Barta and Temple with polynomials for a Coulomb-plus-quadratic potential in a disc

(a) A particle in the unit disc, with ψ = 0 on the boundary, has H = −∇² + V with V = −4/r − 8r² (ħ²/2m = 1). E₀ is its lowest energy with angular momentum ℓ = 1. Enclose E₀.
(b) As in (a), with V = −6/r − 8r².

Bounds are rounded outwards (lower ones down, upper ones up), the second level without V is rounded down, and energy variances are rounded up. Gaps and percentages come from the rounded numbers as printed.

(a) Writing ψ = re^(iθ)f(r) makes f a radial function in 4 dimensions, with ∇²f = f″ + 3f′/r and weight r³.

If f > 0 inside, Barta's inequality gives E₀ ≥ inf U, where U = Hf/f.

For f = (1 − r)(1 − r/2) = 1 − 3r/2 + r²/2, Hf = 1/(2r) + 2 − 2r − 8r² + 12r³ − 4r⁴, and
  r(2 − r)(1 − r)(U − 11/4) = 1 − 3r/2 + 17r²/4 − 75r³/4 + 24r⁴ − 8r⁵ = (r − 2/3)²[r²(40/3 − 8r) + 31r/12 + 179/240] + (2209/2160)(r − 38/47)² ≥ 0
so E₀ ≥ 11/4 = 2.75.

For f = (1 − r)(1 − r/3 − r²/8) = 1 − 4r/3 + 5r²/24 + r³/8, Hf = 11/3 − 65r/24 − 17r²/2 + 32r³/3 − 5r⁴/3 − r⁵, and
  (1 − r)(24 − 8r − 3r²)(U − 51/16) = 23/2 + 37r − 3519r²/16 + 3943r³/16 − 40r⁴ − 24r⁵ = (r − 2/3)²[r(1 − r)(96 + 24r) + 3125r/48 + 3725/144] + (r − 1/18)² ≥ 0
so E₀ ≥ 51/16 = 3.1875.

Without V the second level of this sector is j² > 49, with j the second zero of the Bessel function of order 1. As for hydrogen, −(1/5)∇² − 4/r ≥ −(4/3)²/(1/5) = −80/9, which leaves 4/5 of the kinetic energy. As
  V + 4/r + 8 = 8 − 8r² = 8(1 − r²) ≥ 0
H's second level is E₁ ≥ 196/5 − 80/9 − 8 > 22 = ρ. If E₁ ≥ ρ, then (H − E₀)(H − ρ) ≥ 0, so a state of mean energy η < ρ and variance σ² gives Temple's bounds η − σ²/(ρ − η) ≤ E₀ ≤ η.

For f = 1 − 5r/4 + r³/4, (H − 4)f = −1/(4r) + 1 + 5r/4 − 9r² + 9r³ − 2r⁵. Averaging over the normalized measure, ⟨rⁿ⟩ = 4/(n + 4). Then
  ‖f‖² = ⟨1 − 5r/2 + 25r²/16 + r³/2 − 5r⁴/8 + r⁶/16⟩ = 1 − 2 + 25/24 + 2/7 − 5/16 + 1/40 = 67/1680
  (f, (H − 4)f) = ⟨−1/(4r) + 21/16 − 85r²/8 + 41r³/2 − 175r⁴/16 − 17r⁵/4 + 19r⁶/4 − r⁸/2⟩ = −1/3 + 21/16 − 85/12 + 82/7 − 175/32 − 17/9 + 19/10 − 1/6 = −143/10080
  ‖(H − 4)f‖² = ⟨1/(16r²) − 1/(2r) + 3/8 + 7r − 335r²/16 − 9r³/2 + 209r⁴/2 − 166r⁵ + 76r⁶ + 36r⁷ − 36r⁸ + 4r¹⁰⟩ = 1/8 − 2/3 + 3/8 + 28/5 − 335/24 − 18/7 + 209/4 − 664/9 + 152/5 + 144/11 − 12 + 8/7 = 53/5544
so η = 4 + (−143/10080)/(67/1680) = 1465/402 and σ² = (53/5544)/(67/1680) − (143/402)² < 0.114. Thus E₀ ≥ 1465/402 − 0.114/(22 − 1465/402) > 3.6380.

So 3.6380 ≤ E₀ ≤ 3.6443, a gap of 0.042% of the kinetic energy (14.9). Numerically (uncertified) E₀ ≈ 3.64202. On the same scale the lower bounds 2.7500, 3.1875 and 3.6380 miss it by 6.0%, 3.1% and 0.027%, and the upper by 0.015%.

(b) For f = (1 − r)(1 − r + r²/2) = 1 − 2r + 3r²/2 − r³/2, Hf = −3r/2 − 5r² + 16r³ − 12r⁴ + 4r⁵, and
  (1 − r)(2 − 2r + r²)(U + 9/4) = 9/2 − 12r − 13r²/4 + 119r³/4 − 24r⁴ + 8r⁵ = r(r − 1/2)²[8(r − 1)² + 15/4] + (25/2)(r − 3/5)² + r/16 ≥ 0
so E₀ ≥ −9/4 = −2.25.

As for hydrogen, −(1/3)∇² − 6/r ≥ −2²/(1/3) = −12, which leaves 2/3 of the kinetic energy. As
  V + 6/r + 8 = 8 − 8r² = 8(1 − r²) ≥ 0
H's second level is E₁ ≥ 98/3 − 12 − 8 > 12 = ρ.

For f = 1 − 11r/6 + r² − r³/6, (H + 1)f = −1/(2r) + 4 − 16r/3 − 6r² + 29r³/2 − 8r⁴ + 4r⁵/3. Averaging over the normalized measure, ⟨rⁿ⟩ = 4/(n + 4). Then
  ‖f‖² = ⟨1 − 11r/3 + 193r²/36 − 4r³ + 29r⁴/18 − r⁵/3 + r⁶/36⟩ = 1 − 44/15 + 193/54 − 16/7 + 29/36 − 4/27 + 1/90 = 89/3780
  (f, (H + 1)f) = ⟨−1/(2r) + 59/12 − 79r/6 + 283r²/36 + 39r³/2 − 1429r⁴/36 + 63r⁵/2 − 463r⁶/36 + 8r⁷/3 − 2r⁸/9⟩ = −2/3 + 59/12 − 158/15 + 283/54 + 78/7 − 1429/72 + 14 − 463/90 + 32/33 − 2/27 = 13/3080
  ‖(H + 1)f‖² = ⟨1/(4r²) − 4/r + 64/3 − 110r/3 − 613r²/18 + 188r³ − 184r⁴ − 78r⁵ + 10513r⁶/36 − 248r⁷ + 308r⁸/3 − 64r⁹/3 + 16r¹⁰/9⟩ = 1/2 − 16/3 + 64/3 − 88/3 − 613/27 + 752/7 − 92 − 104/3 + 10513/90 − 992/11 + 308/9 − 256/39 + 32/63 = 2732/135135
so η = −1 + (13/3080)/(89/3780) = −1607/1958 and σ² = (2732/135135)/(89/3780) − (351/1958)² < 0.827. Thus E₀ ≥ −1607/1958 − 0.827/(12 + 1607/1958) > −0.886.

So −0.886 ≤ E₀ ≤ −0.820, a gap of 0.43% of the kinetic energy (15.4). Numerically (uncertified) E₀ ≈ −0.8395. On the same scale the lower bounds −2.250 and −0.886 miss it by 9.2% and 0.30%, and the upper by 0.13%.